Sharing the kinetic energy among the terms of the potential −4/r + 0.25r² + r⁴

In the continuum in three dimensions, H = −∇² + V(r) (ħ = 1, mass ½), with V(r) = −4/r + 0.25r² + r⁴. Bound the lowest level E for ℓ = 0, ℓ = 1 and ℓ = 3 by splitting H into three one-term problems. Errors, in brackets, are relative to the kinetic energy.

Bounds are rounded outwards (lower ones down, upper ones up), and the scaled levels ε are rounded down. Errors come from the printed numbers.

Give each term a share x of T = −∇². The lowest level of a sum is at least the sum of the lowest levels, which by scaling are 16ε/x for −4/r, 0.5√x ε for 0.25r² and x^(2/3) ε for r⁴. Each ε is the level for coefficients of unit size. It depends on λ, where the centrifugal term is (λ² − ¼)/r². For −1/r, ε = −1/(1 + 2λ)². For r², ε = 2 + 2λ. Validated node counts bound ε from below in the other cases. The best shares make ⟨T⟩ equal in the pieces' own ground states. Next, λ²/r² can have its own shares y, so that a piece's kinetic part is proportional to x(−d²/dr² − 1/(4r²)) + yλ²/r², and its own λ is λ√(y/x). The best y make the pieces agree on ⟨1/r²⟩ too. Moments are uncertified, as is a piece's slack, which is its energy in the true state minus its lowest level. Errors are measured from the middle of the true level's interval.

For ℓ = 0, λ = 0.5, and the true level has −3.2649 < E < −3.2648, ⟨T⟩ ≈ 5.61 and ⟨1/r²⟩ ≈ 10.4. With ε = −0.25, 3 and 3.79967, equal shares give −12.000 + 0.866 + 1.827, or E ≥ −9.31 (108%), and ⟨T⟩ ≈ 36.0, 1.30 and 3.65. Shares 0.8699, 0.0201 and 0.11 give −4.598 + 0.213 + 0.872, or E ≥ −3.52 (4.5%), with ⟨T⟩ ≈ 5.29, 5.29 and 5.29, and ⟨1/r²⟩ ≈ 10.6, 7.05 and 6.38. With both kinds of share:
term | x | y | own λ | ε | level | ⟨1/r²⟩ | share of slack
−4/r | 0.77 | 0.94516 | 0.55396 | −0.225058 | −4.677 | 10.4 | 39%
0.25r² | 0.03 | 0.00924 | 0.27749 | 2.55497 | 0.221 | 10.4 | 4%
r⁴ | 0.2 | 0.0456 | 0.23875 | 3.02047 | 1.033 | 10.4 | 57%
This sums to E ≥ −3.43 (2.9%), so y removes 35% of the error. The radial function exp(−½r/b) has ⟨H⟩ ≈ 0.25/b² − 2/b + 3b² + 360b⁴. At b = 0.2 that is 6.250 − 10.000 + 0.120 + 0.576, so E ≤ −3.05 (3.8%). The radial function exp(−½(r/b)^1.3) has ⟨H⟩ ≈ 0.588991/b² − 3.03065/b + 1.05845b² + 37.1303b⁴. At b = 0.324 that is 5.6107 − 9.3539 + 0.1111 + 0.4092, so E ≤ −3.222 (0.76%).

For ℓ = 1, λ = 1.5, and the true level has 3.0876 < E < 3.0877, ⟨T⟩ ≈ 5.84 and ⟨1/r²⟩ ≈ 1.63. With ε = −0.0625, 5 and 7.10844, equal shares give −3.000 + 1.443 + 3.417, or E ≥ 1.86 (21%), and ⟨T⟩ ≈ 9.00, 2.17 and 6.83. Shares 0.414, 0.0461 and 0.5399 give −2.415 + 0.537 + 4.713, or E ≥ 2.83 (4.4%), with ⟨T⟩ ≈ 5.83, 5.82 and 5.82, and ⟨1/r²⟩ ≈ 1.94, 1.55 and 1.45. With both kinds of share:
term | x | y | own λ | ε | level | ⟨1/r²⟩
−4/r | 0.18 | 0.5319 | 2.5785 | −0.026379 | −2.3448 | 1.64
0.25r² | 0.054 | 0.0411 | 1.3086 | 4.61725 | 0.5365 | 1.64
r⁴ | 0.766 | 0.427 | 1.1199 | 5.7951 | 4.8515 | 1.64
This sums to E ≥ 3.043 (0.76%), so y removes 83% of the error. The radial function r exp(−½(r/b)^1.9) has ⟨H⟩ ≈ 2.237/b² − 2.86605/b + 0.699092b² + 11.1135b⁴. At b = 0.619 that is 5.8383 − 4.6301 + 0.2679 + 1.6316, so E ≤ 3.108 (0.35%).

For ℓ = 3, λ = 3.5, and the true level has 12.33328 < E < 12.33329, ⟨T⟩ ≈ 10.7 and ⟨1/r²⟩ ≈ 0.665. With ε = −0.015625, 9 and 14.9234, equal shares give −0.75 + 2.60 + 7.17, or E ≥ 9.0 (31%), and ⟨T⟩ ≈ 2.25, 3.90 and 14.3. Shares 0.153, 0.0442 and 0.8028 give −1.634 + 0.946 + 12.891, or E ≥ 12.20 (1.2%), with ⟨T⟩ ≈ 10.7, 10.7 and 10.7, and ⟨1/r²⟩ ≈ 0.763, 0.680 and 0.651. With both kinds of share:
term | x | y | own λ | ε | level | ⟨1/r²⟩
−4/r | 0.038 | 0.182 | 7.6597 | −0.00375484 | −1.58099 | 0.666
0.25r² | 0.039 | 0.0461 | 3.8053 | 9.61055 | 0.94897 | 0.665
r⁴ | 0.923 | 0.7719 | 3.2007 | 13.669 | 12.95800 | 0.665
This sums to E ≥ 12.3259 (0.069%), so y removes 94% of the error. The radial function r³ exp(−½(r/b)^2.2) has ⟨H⟩ ≈ 5.6917/b² − 2.30161/b + 0.891049b² + 15.27212b⁴. At b = 0.729 that is 10.70994 − 3.15722 + 0.47354 + 4.31330, so E ≤ 12.3396 (0.059%).